Ground state of 17 particles with the Yukawa repulsion exp(−2r)/r in a 3D harmonic trap

17 identical classical particles move in 3 dimensions, each with the energy U = ρ²/2 at distance ρ from the centre. Each of the 136 pairs adds v = exp(−2r)/r, with r the straight-line distance. Enclose the lowest energy E₀ over all configurations.

Bounds, including the cost of any other n, are rounded outwards (lower ones down, upper ones up). Gaps come from the printed bounds, and shares of the gap are rounded so that they add up.

The tangent in r² at r = 1.51 gives v ≥ 0.097279 − 0.028491r² (rounded outwards). As Σ_pairs r² ≤ 17 Σρ², each particle is left with U − 0.484347ρ² ≥ 0, and E₀ ≥ 13.22.

The best of 600 numerical descents (point group T), with its particles grouped by ρ, and with distances and energies from the unrounded positions:
particles | ρ | nearest r | ΣU | Σv within
1 | 0 | 1.153 | 0 | 0
16 | 1.15 to 1.19 | 0.98 to 1.13 | 11.1906 | 5.2877
Pairs between rows add 1.2725. The total, verified and rounded up, gives E₀ ≤ 17.751.

Let K(x, x′) = Σ_m K_m(ρ, ρ′) P_m(cos γ), with Legendre polynomials of the angle γ at the centre. If each K_m is a positive semidefinite form in a few functions of ρ, then Σ_ij K, with i = j included, is a sum of squares. Subtracting it and sharing the one-body terms among the pairs gives E₀ ≥ 136 min [v − 2K(x, x′) + W(x) + W(x′)] with W = [U − K(x, x)]/16. With functions adapted to the trial configuration above, a semidefinite program picks K at sampled positions, and the minimum is then bounded rigorously on small cells, and far out by the growth of U. Its dual, the relaxed optimum, is a pair distribution that no configuration need have. The table gives its (uncertified) particle count and mean ρ in zones cut midway between the rows above. Gaps are relative to 17a|v′(a)| = 7.20, with a = 0.982 the median nearest distance.
functions for m = 0, 1, … | relaxed optimum | lower bound | gap | seconds
3 1 1 | 1.09 at 0.17, 15.91 at 1.06 | 14.69 | 43% | 6.5
4 2 1 1 1 | 0.13 at 0.41, 16.87 at 1.07 | 16.49 | 18% | 7.6
4 3 2 2 1 1 1 | 1.07 at 0.07, 15.93 at 1.17 | 17.558 | 2.7% | 6.7
5 4 3 3 2 2 1 1 | 1.01 at 0.01, 15.99 at 1.18 | 17.678 | 1.0% | 9.8
6 4 4 3 3 2 2 2 1 1 1 0 1 | 1 at ≈0, 16 at 1.18 | 17.696 | 0.76% | 11

A harmonic costs nothing on a thin shell where its own sum vanishes. On the trial's largest row, the unrounded angles give Σ_ij P_m(cos γ) = 0, 0, 0.36, 0.12, 0, 9.75, 72.17, 15.04, 1.77, 1.08, 1.11, 38.04 for m = 1 to 12. Of the best kernel's gap of 0.055 (with shares from unrounded values), 33% is the trial's Σ_ij K, led by m = 3 (25%), m = 4 (5%) and m = 9 (3%). Passing from sampled positions to whole cells loses 5%, and the rest is pairs above the minimum.

The number n of particles with ρ < 0.5625 is 1 in the trial and 1 in the best kernel's relaxed optimum. Once n is fixed, pairs with two, one or no particles there can have separate minima. For n = 1 a new kernel gives 16 × 0.130523 + 120 × 0.130069 ≥ 17.696. One more kernel is made for n = 0 and one for n = 2 to 17 together (31 s in all), and each n takes the best bound from any kernel, the earlier ones included:
n | E, at least
0 | 17.868
1 | 17.696
2 | 17.786
3 | 17.900
4 to 17 | 18.013
Every ground state thus has n = 1, and any other n costs at least 0.035 more. In all, 17.696 ≤ E₀ ≤ 17.751, a gap of 0.76% against the tangent's 63%.